Casimir inequalities for the spin-(5/2, ½) Heisenberg ladder with staggered dimerization

Each cell n ∈ ℤ has spins aₙ and bₙ of lengths 5/2 and ½ (ħ = 1), and

H = Σₙ [2 bₙ·aₙ₊₁ + 4 aₙ·bₙ₊₁ + aₙ·bₙ].

Bound the ground-state energy per cell, e, in exact rationals by adding angular momenta.

Bounds and percentage ranges are rounded outwards (lower ends down, upper ends up), but a fraction's decimal after ≈ is rounded to the nearest. The gap and percentages come from the printed bounds.

Averaged over n, let x = ⟨bₙ·aₙ₊₁⟩, y = ⟨aₙ·bₙ₊₁⟩ and z = ⟨aₙ·bₙ⟩, so that e = 2x + 4y + z. A block here is two groups of spins, with one coupling inside each and one between them. The pairs in a group of total length A add up to [A(A + 1) − Σs(s + 1)]/2, and groups of lengths A ≥ B have a scalar product in [−B(A + 1), AB]. A block's lowest level is a linear inequality on the means, and a linear program combines these.

Single bonds give x ≥ −7/4, y ≥ −7/4 and z ≥ −7/4, so e ≥ −7/2 − 7 − 7/4 = −49/4 = −12.25.

Blocks of three spins:
- b₂·(a₁ + a₃) ≥ −½×(5 + 1), so x + y ≥ −3 (the last optimum had −7/2).
- b₂·(a₁ + a₂) ≥ −½×(5 + 1), so y + z ≥ −3 (was −7/2).
Then e = 2(x + y) + y + (y + z) ≥ −6 − 7/4 − 3 = −43/4 = −10.75. An optimal point is x = −5/4, y = −7/4, z = −5/4. Such blocks of four, five or six gain nothing in x, y and z alone.

All two-group blocks of up to six among seven consecutive spins (ordered a₁, b₁, a₂, …), with 12 unknowns, stay at −43/4.

From above, take products of blocks in which two groups at full length are coupled to their least total spin. The projection theorem gives the moments, and a bond between blocks has their product. Periods of 1, 2, 3 and 4 cells were searched.
- Single spins, repeated every cell: point a₁ up and b₁ down. Then x = −5/4, y = −5/4 and z = −5/4, so e ≤ −35/4 = −8.75.
- Pairs, repeated every cell: couple a₁ with b₂ to total spin 2, pointing up, so that ⟨a₁·b₂⟩ = −7/4, ⟨aᶻ₁⟩ = 7/3 and ⟨bᶻ₂⟩ = −1/3. Then x = −7/9, y = −7/4 and z = −7/9, so e ≤ −28/3 ≈ −9.3333.
- Up to five spins, repeated every four cells: couple a₁ + a₃ (spin 5) with b₂ + b₄ (spin 1) to total spin 4, pointing up, so that, for example, ⟨a₁·b₂⟩ = −3/2, ⟨aᶻ₁⟩ = 12/5 and ⟨bᶻ₂⟩ = −2/5; likewise a₂ + a₄ with b₃ + b₅, pointing up. Then x = (−2×24/25 − 2×3/2)/4 = −123/100, y = −3/2 and z = −24/25, so e ≤ −471/50 = −9.42.

Numerically, locally translation-invariant density matrices on 7 spins certify e ≥ −10.226 (6 s for the best cluster tried), and a matrix-product state of bond dimension 32 certifies e ≤ −10.192 (1 s). The gap between the rational bounds −43/4 and −471/50 is 1.33, about 13% of |e| ≈ 10.192. By the numerical bounds, the rational lower bound's own error is 39 to 42% of that gap.

The matrix-product state has x = −1.296, y = −1.608 and z = −1.167 (uncertified). Its excess over −43/4 is the sum of each inequality's slack times its multiplier:

inequality | slack | multiplier | product
x + y ≥ −3 | 0.096 | 2 | 0.192
y ≥ −7/4 | 0.142 | 1 | 0.142
y + z ≥ −3 | 0.225 | 1 | 0.225

These products, from the rounded means, add up to 0.559.

With coupling J on the z bonds, e = 2x + 4y + Jz. Other blocks then matter too:
- b₂·(a₁ + a₂ + a₃) ≥ −½×(15/2 + 1), so x + y + z ≥ −17/4.

J | optimal x, y, z | e ≥
0 to 4 | −5/4, −7/4, −5/4 | −19/2 − (5/4)J
4 to 16 | −5/4, −5/4, −7/4 | −15/2 − (7/4)J